The vorticity at which a superconducting disc nucleates in a uniform field

The linearized Ginzburg–Landau operator H = (−i∇ − A)² + 4r² acts on the continuum disc r < 1, with ∂ψ/∂r = 0 at r = 1. The field is B = 4, plus a line of 2/3 flux quanta at the centre, where ψ vanishes, so A_φ = (2/3)/r + 2r. Which angular factor e^(imφ) has the lowest level E, and what is E?

Bounds, including those on the potential, are rounded outwards (lower ones down, upper ones up). Gaps come from the printed numbers.

The enclosed flux is Φ = 2/3 + 2r² quanta, and sector m has the potential (m − Φ)²/r² + 4r². Since 2/3 ≤ Φ ≤ 8/3, any m < 0 or m > 3 has a higher potential everywhere than the nearer of those two, and can't be lowest. Put x = r² and write the radial function as r^|m − 2/3| f(x). For f > 0 obeying the boundary conditions, a sector's lowest level lies within the range of Hf/f (Barta). When its numerator and denominator are expanded in x^j(1 − x)^(n − j), with n the larger degree, Hf/f is a weighted mean of the ratios of their coefficients. Numerical solutions suggest separating the sectors at 4.3.

The potential alone exceeds 6.4 for m = 0.

m = 1: Hf = [−12x f″ − 16f′ − (4 − 24x)f]/3, with f′(1) = −(1/6)f(1).
  f = 21 − 17x + 9x² − x³, f′ = −17 + 18x − 3x²,
  Hf/f = (188 + 68x − 324x² + 220x³ − 24x⁴)/(63 − 51x + 27x² − 3x³).
The ratios are 188/63 ≈ 2.98, 820/201 ≈ 4.08, 1008/252 ≈ 4.00, 528/150 ≈ 3.52, 128/36 ≈ 3.56, all below 4.3.

m = 2: Hf = [−12x f″ − 28f′ − (16 − 24x)f]/3, with f′(1) = −(2/3)f(1).
  f = 22 − 24x + 16x² − 6x³ + x⁴, f′ = −24 + 32x − 18x² + 4x³,
  Hf/f = (320 − 368x + 104x² + 224x³ − 160x⁴ + 24x⁵)/(66 − 72x + 48x² − 18x³ + 3x⁴).
The ratios are 320/66 ≈ 4.85, 1232/258 ≈ 4.78, 1832/420 ≈ 4.36, 1528/354 ≈ 4.32, 728/153 ≈ 4.76, 144/27 ≈ 5.33, all above 4.3.

m = 3: Hf = [−12x f″ − 40f′ − (28 − 24x)f]/3, with f′(1) = −(7/6)f(1).
  f = 19 − 20x + 8x² − x³, f′ = −20 + 16x − 3x²,
  Hf/f = (268 + 184x − 512x² + 220x³ − 24x⁴)/(57 − 60x + 24x² − 3x³).
The ratios are 268/57 ≈ 4.70, 1256/168 ≈ 7.48, 1648/186 ≈ 8.86, 820/93 ≈ 8.82, 136/18 ≈ 7.56, all above 4.3.

So the ground state has m = 1. Polynomials fitted to flatten Hf/f about the numerical energies, checked exactly, for it and for m = 2, which lies about 1.11 higher:
degree | E ≥ | E ≤ | m = 2 level ≥ | ≤ | E's gap/splitting | seconds
3 | 3.44 | 3.76 | 4.50 | 4.93 | 0.29 | 0.008
4 | 3.605 | 3.630 | 4.709 | 4.751 | 0.023 | 0.01
6 | 3.61834 | 3.61849 | 4.73072 | 4.73094 | 1.4e-4 | 0.01
8 | 3.61841941 | 3.61841980 | 4.73082770 | 4.73082826 | 3.5e-7 | 0.02

The candidate sectors' lowest levels are about 9.105 (m = 0), 3.618 (m = 1), 4.731 (m = 2) and 7.943 (m = 3). The commutator bound H ≥ B + 4r² would claim 4, which is false here: it omits a boundary term.

The lowest sector as B is scaled, with the flux line fixed:
factor | m | lower | upper
0.3 | 1 | 2.7411 | 2.7412
0.55 | 1 | 2.8407 | 2.8408
0.85 | 1 | 3.2783 | 3.2784
1 | 1 | 3.6184 | 3.6185
1.1 | 1 | 3.8865 | 3.8866